Bound states of a network with ten attractive vertices and two leads

The wires are AB, AD, FH of length 1; GJ, KL of length 2; AC, CE, EF, EG, GI, HK, IJ of length 3. Half-infinite leads start at D and E. A continuous ψ has the energy ∫ψ′² + Σαψ(vertex)², with α = −3/2 at A, C and F; α = −1 at B, H, I and K; α = −1/2 at D, J and L; α = 0 at E and G. Count the levels λ = −κ² below the continuum, and bound them.

Bounds on λ and κ are rounded outwards (lower ones down, upper ones up), and for the supersolution κ coth κℓ is rounded down and κ/sinh κℓ up. Percentages and factors come from the printed bounds, and are rounded up.

For given vertex values, named after the vertices, the least energy is approached with ψ linear on the wires and nearly constant on the leads:

5A²/6 − 5C²/6 + D²/2 + E² − F²/6 + 7G²/6 + H²/3 − I²/3 + J²/3 − K²/6 − 2AB − 2AC/3 − 2AD − 2CE/3 − 2EF/3 − 2EG/3 − 2FH − 2GI/3 − GJ − 2HK/3 − 2IJ/3 − KL
= (1/2)(D − 2A)² − (7/6)(A + 6B/7 + 2C/7)² + (6/7)(B + C/3)² − (5/6)(C + 2E/5)² + (17/15)(E − 5F/17 − 5G/17)² − (9/34)(F + 10G/27 + 34H/9)² + (37/9)(H + 10G/111 − 3K/37)² − (1/3)(I + G + J)² + (2/3)(J − G/4)² + (10895/7992)(G + 48K/2179)² − (847/4358)(K + 2179L/847)² + (2179/1694)L².

With five negative squares, there are exactly five negative levels.

Cutting every wire at its midpoint lowers all levels, and forcing ψ = 0 at a vertex's neighbours raises the lowest. Either way, each attractive vertex is left at the centre of a star, whose κ solves one equation.

vertex | cut star | pinned star
A | κ[2 tanh(κ/2) + tanh(3κ/2)] = 3/2, κ ≤ 0.884 | unbound: Σ1/ℓ = 7/3 ≥ 3/2
B | κ[tanh(κ/2)] = 1, κ ≤ 1.544 | unbound: Σ1/ℓ = 1 ≥ 1
C | κ[2 tanh(3κ/2)] = 3/2, κ ≤ 0.87 | κ[2 coth(3κ)] = 3/2, κ ≥ 0.731
D | κ[1 + tanh(κ/2)] = 1/2, κ ≤ 0.416 | unbound: Σ1/ℓ = 1 ≥ 1/2
F | κ[tanh(κ/2) + tanh(3κ/2)] = 3/2, κ ≤ 1.065 | κ[coth(κ) + coth(3κ)] = 3/2, κ ≥ 0.363
H | κ[tanh(κ/2) + tanh(3κ/2)] = 1, κ ≤ 0.816 | unbound: Σ1/ℓ = 4/3 ≥ 1
I | κ[2 tanh(3κ/2)] = 1, κ ≤ 0.661 | κ[2 coth(3κ)] = 1, κ ≥ 0.429
J | κ[tanh(κ) + tanh(3κ/2)] = 1/2, κ ≤ 0.475 | unbound: Σ1/ℓ = 5/6 ≥ 1/2
K | κ[tanh(κ) + tanh(3κ/2)] = 1, κ ≤ 0.714 | κ[coth(2κ) + coth(3κ)] = 1, κ ≥ 0.323
L | κ[tanh(κ)] = 1/2, κ ≤ 0.772 | unbound: Σ1/ℓ = 1/2 ≥ 1/2

So −2.39 ≤ λ₁ ≤ −0.534.

For given vertex values, the least energy plus κ²∫ψ² is a quadratic form. Its matrix Q has the diagonal α + κ×(leads) + Σκ coth κℓ and the off-diagonals −κ/sinh κℓ. At κ = 1.08, (κ coth κℓ, κ/sinh κℓ) is (1.361, 0.830) for ℓ = 1; (1.109, 0.253) for ℓ = 2; (1.083, 0.085) for ℓ = 3. Rounded down and applied to (23, 53, 4, 10, 1, 1, 1, 1, 1, 1, 1, 1), Q gives

A: 2.305×23 − 0.830×(53 + 10) − 0.085×4 = 0.385
B: 0.361×53 − 0.830×23 = 0.043
C: 0.666×4 − 0.085×(23 + 1) = 0.624
D: 1.941×10 − 0.830×23 = 0.32
E: 4.329×1 − 0.085×(4 + 1 + 1) = 3.819
F: 0.944×1 − 0.085×1 − 0.830×1 = 0.029
G: 3.275×1 − 0.085×(1 + 1) − 0.253×1 = 2.852
H: 1.444×1 − 0.830×1 − 0.085×1 = 0.529
I: 1.166×1 − 0.085×(1 + 1) = 0.996
J: 1.692×1 − 0.253×1 − 0.085×1 = 1.354
K: 1.192×1 − 0.085×1 − 0.253×1 = 0.854
L: 0.609×1 − 0.253×1 = 0.356

Such a positive vector with no negative row (a supersolution) makes Q positive semidefinite, so λ₁ ≥ −1.1664. In general Q has one negative pivot for each level below −κ². Take the pivots from A to L.

At κ = 1.075 they are 2.30, 0.058, 0.637, 0.017, 4.26, 0.935, 3.26, 0.699, 1.15, 1.66, 1.17, 0.550, and at 1.074 the negative one is D's −0.024, so −1.1557 ≤ λ₁ ≤ −1.1534.
At κ = 0.905 they are 1.93, −0.138, 0.340, 2.38, 3.60, 0.668, 2.78, 0.025, 0.821, 1.31, 0.286, 0.131, and at 0.904 the negative ones are B's −0.14 and L's −0.20, so −0.8191 ≤ λ₂ ≤ −0.8172.
At κ = 0.733 they are 1.60, −0.352, 0.011, 1.47, 0.153, 0.247, 2.01, −2.69, 0.490, 0.934, 0.577, 0.094, and at 0.732 the negative ones are B's −0.35, E's −0.54 and H's −0.85, so −0.5373 ≤ λ₃ ≤ −0.5358.
At κ = 0.682 they are 1.51, −0.420, −0.082, 1.56, 3.18, 0.346, 2.18, −1.63, 0.396, 0.807, 0.502, 0.00027, and at 0.681 the negative ones are B's −0.42, C's −0.084, H's −1.6 and L's −0.0019, so −0.4652 ≤ λ₄ ≤ −0.4637.
At κ = 0.528 they are 1.26, −0.634, −0.345, 1.23, 2.40, 0.144, 1.80, −5.66, 0.120, 0.0060, 0.255, −0.511, and at 0.527 the negative ones are B's −0.64, C's −0.35, H's −5.7, J's −0.0072 and L's −0.51, so −0.2788 ≤ λ₅ ≤ −0.2777.

Against those upper bounds, κ² of the deepest cut stars overstates the binding energies by at most a factor of 2.1, 39%, 46%, 64% and a factor of 2.4, and the supersolution, with κ set just above the numerical ground state's, overstates the first by at most 1.2%.